Thermal correlation of the spin-½ XY antiferromagnet on the edge-decorated diamond lattice at T = 10

The infinite edge-decorated diamond lattice has sites A to F in each cell (x,y,z). The bonds are A–B, A–F(0,0,−1), B–C, B–D, B–E(−1,0,0), C–F(0,−1,0), D–F, E–F and their translates, where a bare letter means cell 0. Each site has Pauli matrices X, Y, Z, and H is the sum of XᵢXⱼ + YᵢYⱼ over bonds. Bound ⟨X₁X₂⟩, where spin 1 is on A and spin 2 is on B, in any equilibrium state at temperature T = 10 that has all of H's symmetries.

Bounds are rounded outwards (lower ones down, upper ones up), unless marked "about". Gaps come from the printed numbers.

In equilibrium no local operator a can lower the free energy, which gives the energy–entropy balance ⟨a†[H,a]⟩/T ≥ ⟨a†a⟩ ln(⟨a†a⟩/⟨aa†⟩). The right side is convex, and so at least its tangent (1 + t)⟨a†a⟩ − c⟨aa†⟩ whenever c ≥ eᵗ.

Number the nearby sites 3 = F(0,0,−1), 4 = C, 5 = D, 6 = E(−1,0,0). Then [H, X₁] = −2iZ₁Y₂ − 2iZ₁Y₃ and [H, Z₁] = −2iY₁X₂ + 2iX₁Y₂ − 2iY₁X₃ + 2iX₁Y₃, and so on. Symmetry, with complex conjugation, reduces the averages needed below to m₁ = ⟨X₁X₂⟩, m₂ = ⟨Z₁Z₂⟩, m₃ = ⟨X₁X₄⟩ and m₄ = ⟨X₂X₃⟩. Each inequality is scaled to whole numbers.

For a lower bound:
a = X₁X₂ + Y₁Y₂ − Z₁Z₂ has ⟨a†a⟩ = 3 + 4m₁ − 2m₂, ⟨aa†⟩ = 3 + 4m₁ − 2m₂ and ⟨a†[H,a]⟩ = −32m₁ − 24m₃ − 8m₄, and with t = 0, c = 1 gives −4m₁ − 3m₃ − m₄ ≥ 0.
a = X₂ − X₁ − iY₁Z₂ + iZ₁Y₂ has ⟨a†a⟩ = 4 − 8m₁ − 4m₂, ⟨aa†⟩ = 4 + 4m₂ and ⟨a†[H,a]⟩ = 8 − 48m₁ − 8m₂ + 24m₃ + 8m₄, and with t = 1/4, c = 9/7 gives 33 + 182m₁ + 327m₂ + 84m₃ + 28m₄ ≥ 0.
a = Z₂ − iX₁Y₂ + iY₁X₂ − Z₁ has ⟨a†a⟩ = 4 − 8m₁ − 4m₂, ⟨aa†⟩ = 4 + 8m₁ − 4m₂ and ⟨a†[H,a]⟩ = 16 − 64m₁ − 16m₂ + 24m₃ + 8m₄, and with t = 1/2, c = 5/3 gives 17 + 142m₁ − 17m₂ + 18m₃ + 6m₄ ≥ 0.
Added with weights 135, 1, 18, these make 339 + 2198m₁ + 21m₂ + 3m₃ + m₄ ≥ 0. As no m exceeds 1 in size, m₁ ≥ −26/157, about −0.166.

For an upper bound:
a = X₁X₂ + Y₁Y₂ + Z₁Z₂ has ⟨a†a⟩ = 3 − 4m₁ − 2m₂, ⟨aa†⟩ = 3 − 4m₁ − 2m₂ and ⟨a†[H,a]⟩ = −32m₁ + 24m₃ + 8m₄, and with t = 0, c = 1 gives −4m₁ + 3m₃ + m₄ ≥ 0.
a = X₂ − X₁ + iY₁Z₂ − iZ₁Y₂ has ⟨a†a⟩ = 4 + 4m₂, ⟨aa†⟩ = 4 − 8m₁ − 4m₂ and ⟨a†[H,a]⟩ = −8 − 32m₁ − 8m₂, and with t = −1/8, c = 23/26 gives −99 − 1336m₁ − 1019m₂ ≥ 0.
a = Z₂ + iX₁Y₂ − iY₁X₂ − Z₁ has ⟨a†a⟩ = 4 + 8m₁ − 4m₂, ⟨aa†⟩ = 4 − 8m₁ − 4m₂ and ⟨a†[H,a]⟩ = −16 − 64m₁ + 16m₂ − 24m₃ − 8m₄, and with t = −1/4, c = 11/14 gives −51 − 654m₁ + 51m₂ − 84m₃ − 28m₄ ≥ 0.
Added with weights 471, 1, 17, these make −966 − 14338m₁ − 152m₂ − 15m₃ − 5m₄ ≥ 0. As no m exceeds 1 in size, m₁ ≤ −397/7169, about −0.055.

Imposing this for every a on k connected sites, at 12 equally spaced t up to ±0.6875, with stationarity and positive density matrices on k + 1 sites, is a semidefinite program. Gaps are relative to the size of a 14-site cluster's uncertified −0.098.
k | shapes of k sites | unknown averages | m₁ ≥ | m₁ ≤ | gap | time
1 | 2 | 2 | −1.000 | 0.002 | 1022% | 0.08 s
2 | 1 | 6 | −0.148 | −0.068 | 82% | 0.1 s
3 | 2 | 24 | −0.119 | −0.083 | 37% | 0.5 s
4 | 2 | 110 | −0.111 | −0.087 | 24% | 14 s

At k = 4, the range is [−0.598, 0.598] without the balance inequalities, [−0.162, −0.087] with only the negative t, [−0.111, −0.074] with only the positive t, and [−0.112, −0.087] with four t up to ±0.5625. Leaving out stationarity changes neither end by as much as 0.001. At other temperatures, with the t spaced to suit, it is [−0.026, −0.024] at T = 40, [−0.053, −0.047] at T = 20, [−0.246, −0.147] at T = 5 and [−0.487, −0.208] at T = 5/2.